Effective mass along ∇x from the ground state's density, in a tetragonal lattice with space group P4/ncc

In the infinite continuum, H = −∇² + (∇²√ρ)/√ρ has ground state √ρ, where

ρ = 1 + 0.25 C₁ + 0.4 C₂
C₁ = sin 2x cos y sin z − cos x sin 2y sin z
C₂ = sin x sin 2z + sin y sin 2z

The coordinates are the phases of the reciprocal basis vectors, in which ∇² = ∂x² + ∂y² + 1.5∂z². For small k along ∇x the lowest band is φ|k|². Bound φ = m/m*, which is also a mean-field condensate's superfluid fraction at this density.

Bounds are rounded outwards (lower ones down, upper ones up). Percentages come from the printed numbers.

For periodic u, the state √ρ exp(iκ(x + u)) has energy κ²J, where J = ⟨ρ|∇(x + u)|²⟩ is a mean over the cell. The best u is exact to order κ², so φ = min J. Subdividing the cell proves 0.19 ≤ ρ ≤ 1.81, so φ ≥ 0.19. By Cauchy–Schwarz, any conserved current also gives a lower bound. A uniform one gives φ ≥ 1/⟨1/ρ⟩ ≥ 0.87, and straight streamlines (Leggett) the mean of each line's harmonic mean, φ ≥ 0.93. At fixed x, ρ averages to 1, so no u(x) improves on φ ≤ 1.

Any u has a residual r = ∇·ρ∇(x + u), and correcting it would lower J by exactly ⟨r (−∇·ρ∇)⁻¹ r⟩. Replacing ρ there by its extremes puts the minimum between J − R/0.19 and J − R/1.81, where R = ⟨r (−∇²)⁻¹ r⟩. These 31 waves are needed, with −∇²f = tf:

wave | t | mean square
f₁ = cos 2x cos y sin z | 6.5 | 1/8
f₂ = sin x sin 2y sin z | 6.5 | 1/8
f₃ = cos x sin 2z | 7 | 1/4
f₄ = cos x sin y | 2 | 1/4
f₅ = sin x cos y cos z | 3.5 | 1/8
f₆ = sin 2x | 4 | 1/2
f₇ = sin 2y cos z | 5.5 | 1/4
f₈ = cos x sin y cos 2z | 8 | 1/8
f₉ = cos 2x sin 2y cos z | 9.5 | 1/8
f₁₀ = cos 3x sin y | 10 | 1/4
f₁₁ = sin 2x cos 2z | 10 | 1/4
f₁₂ = cos x sin 3y | 10 | 1/4
f₁₃ = sin 3x cos y cos z | 11.5 | 1/8
f₁₄ = sin x cos 3y cos z | 11.5 | 1/8
f₁₅ = sin x cos y cos 3z | 15.5 | 1/8
f₁₆ = sin 4x | 16 | 1/2
f₁₇ = cos 3x sin y cos 2z | 16 | 1/8
f₁₈ = cos x sin 3y cos 2z | 16 | 1/8
f₁₉ = sin 2y cos 3z | 17.5 | 1/4
f₂₀ = cos 3x sin 3y | 18 | 1/4
f₂₁ = sin 4x cos 2y | 20 | 1/4
f₂₂ = sin 2x cos 4y | 20 | 1/4
f₂₃ = cos 2x sin 2y cos 3z | 21.5 | 1/8
f₂₄ = sin 4x cos 2z | 22 | 1/4
f₂₅ = sin 3x cos y cos 3z | 23.5 | 1/8
f₂₆ = sin x cos 3y cos 3z | 23.5 | 1/8
f₂₇ = cos 3x sin 3y cos 2z | 24 | 1/8
f₂₈ = sin 4x cos 2y cos 2z | 26 | 1/8
f₂₉ = sin 2x cos 4y cos 2z | 26 | 1/8
f₃₀ = cos x sin y cos 4z | 26 | 1/8
f₃₁ = sin 2x cos 4z | 28 | 1/4

∇x·∇C₁ = 2 f₁ + f₂ and ∇x·∇C₂ = f₃. So u = 0 has r = 0.5 f₁ + 0.25 f₂ + 0.4 f₃ and R = 0.5²×(1/8)/6.5 + 0.25²×(1/8)/6.5 + 0.4²×(1/4)/7 ≈ 0.01172, giving 0.938 ≤ φ ≤ 0.994. Next vary u in f₁, f₂ and f₃.

−∇·(C₁∇f₁) = −(1/8) f₄ + (1/2) f₈ − (5/8) f₁₀ − (5/8) f₁₂ + f₁₆ + f₁₇ + f₁₈ − (9/8) f₂₀ + (5/4) f₂₁ − (11/8) f₂₄ + (3/2) f₂₇ − (13/8) f₂₈
−∇·(C₂∇f₁) = −(3/8) f₅ + (9/8) f₉ + (11/8) f₁₃ + (15/8) f₁₅ − (21/8) f₂₃ − (23/8) f₂₅
−∇·(C₁∇f₂) = (1/8) f₄ − (1/4) f₆ − (1/2) f₈ − (5/8) f₁₀ + (5/8) f₁₁ + (5/8) f₁₂ + f₁₇ − f₁₈ − (9/8) f₂₀ + (5/4) f₂₂ + (3/2) f₂₇ − (13/8) f₂₉
−∇·(C₂∇f₂) = (3/8) f₅ + (5/8) f₇ − (9/8) f₉ − (11/8) f₁₄ − (15/8) f₁₅ − (17/8) f₁₉ + (21/8) f₂₃ + (23/8) f₂₆
−∇·(C₁∇f₃) = (1/2) f₅ − (3/4) f₇ − (5/4) f₉ + (3/2) f₁₃ − 2 f₁₅ + (9/4) f₁₉ + (11/4) f₂₃ − 3 f₂₅
−∇·(C₂∇f₃) = (1/2) f₄ + (1/2) f₆ − (13/2) f₃₀ − (7/2) f₃₁

With coefficients c₁, c₂ and c₃, J = 1 − 0.125 c₁ − 0.0625 c₂ − 0.2 c₃ + 0.8125 c₁² + 0.8125 c₂² + 1.75 c₃². Near its minimum, u = 0.077 f₁ + 0.038 f₂ + 0.057 f₃ has J ≈ 0.98828 and
r = −0.0005 f₁ + 0.003 f₂ + 0.001 f₃ − 0.01018125 f₄ − 0.001275 f₅ − 0.009025 f₆ + 0.0011875 f₇ − 0.004875 f₈ + 0.0002625 f₉ + 0.01796875 f₁₀ − 0.0059375 f₁₁ + 0.00609375 f₁₂ − 0.063725 f₁₃ + 0.0209 f₁₄ − 0.00075 f₁₅ − 0.01925 f₁₆ − 0.02875 f₁₇ − 0.00975 f₁₈ + 0.0002375 f₁₉ + 0.03234375 f₂₀ − 0.0240625 f₂₁ − 0.011875 f₂₂ + 0.0017625 f₂₃ + 0.02646875 f₂₄ + 0.1313 f₂₅ − 0.0437 f₂₆ − 0.043125 f₂₇ + 0.03128125 f₂₈ + 0.0154375 f₂₉ + 0.1482 f₃₀ + 0.0798 f₃₁.
Then R ≈ 0.000413 (its largest parts being 26% from f₃₀, 22% from f₂₅ and 14% from f₃₁), so 0.9861 ≤ φ ≤ 0.9881. The best u has the symmetry of ∇x·∇ρ, and all such waves up to a cutoff give:

symmetrized waves in u | J ≤ | φ ≥ | φ ≤ | width/(1 − φ) | time
8 with t ≤ 7 | 0.9883 | 0.9861 | 0.9881 | 16% | 2 ms
19 with t ≤ 11.5 | 0.9882 | 0.9863 | 0.9881 | 15% | 1 ms
43 with t ≤ 21.5 | 0.9882 | 0.9865 | 0.9880 | 12% | 2 ms
95 with t ≤ 37.5 | 0.987827 | 0.987721 | 0.987816 | 0.78% | 3 ms
210 with t ≤ 63 | 0.9878045 | 0.9877936 | 0.9878034 | 0.080% | 5 ms
457 with t ≤ 104 | 0.9878024 | 0.9877998 | 0.9878021 | 0.019% | 16 ms

So 1.0123485 ≤ m*/m ≤ 1.0123509. Second order in ρ − 1 gives 1 − 0.01172, which is provably too high, by about 3.9% of 1 − φ. Along ∇z, φ lies in [0.9201, 0.9202], so that direction is heavier.

Changing the modulation gives:

ρ | second order | certified φ
1 + 0.125 C₁ + 0.2 C₂ | 0.9971 | [0.9970, 0.9971]
1 + 0.4 C₂ | 0.9943 | [0.9940, 0.9941]
1 + 0.25 C₁ | 0.9940 | [0.9939, 0.9940]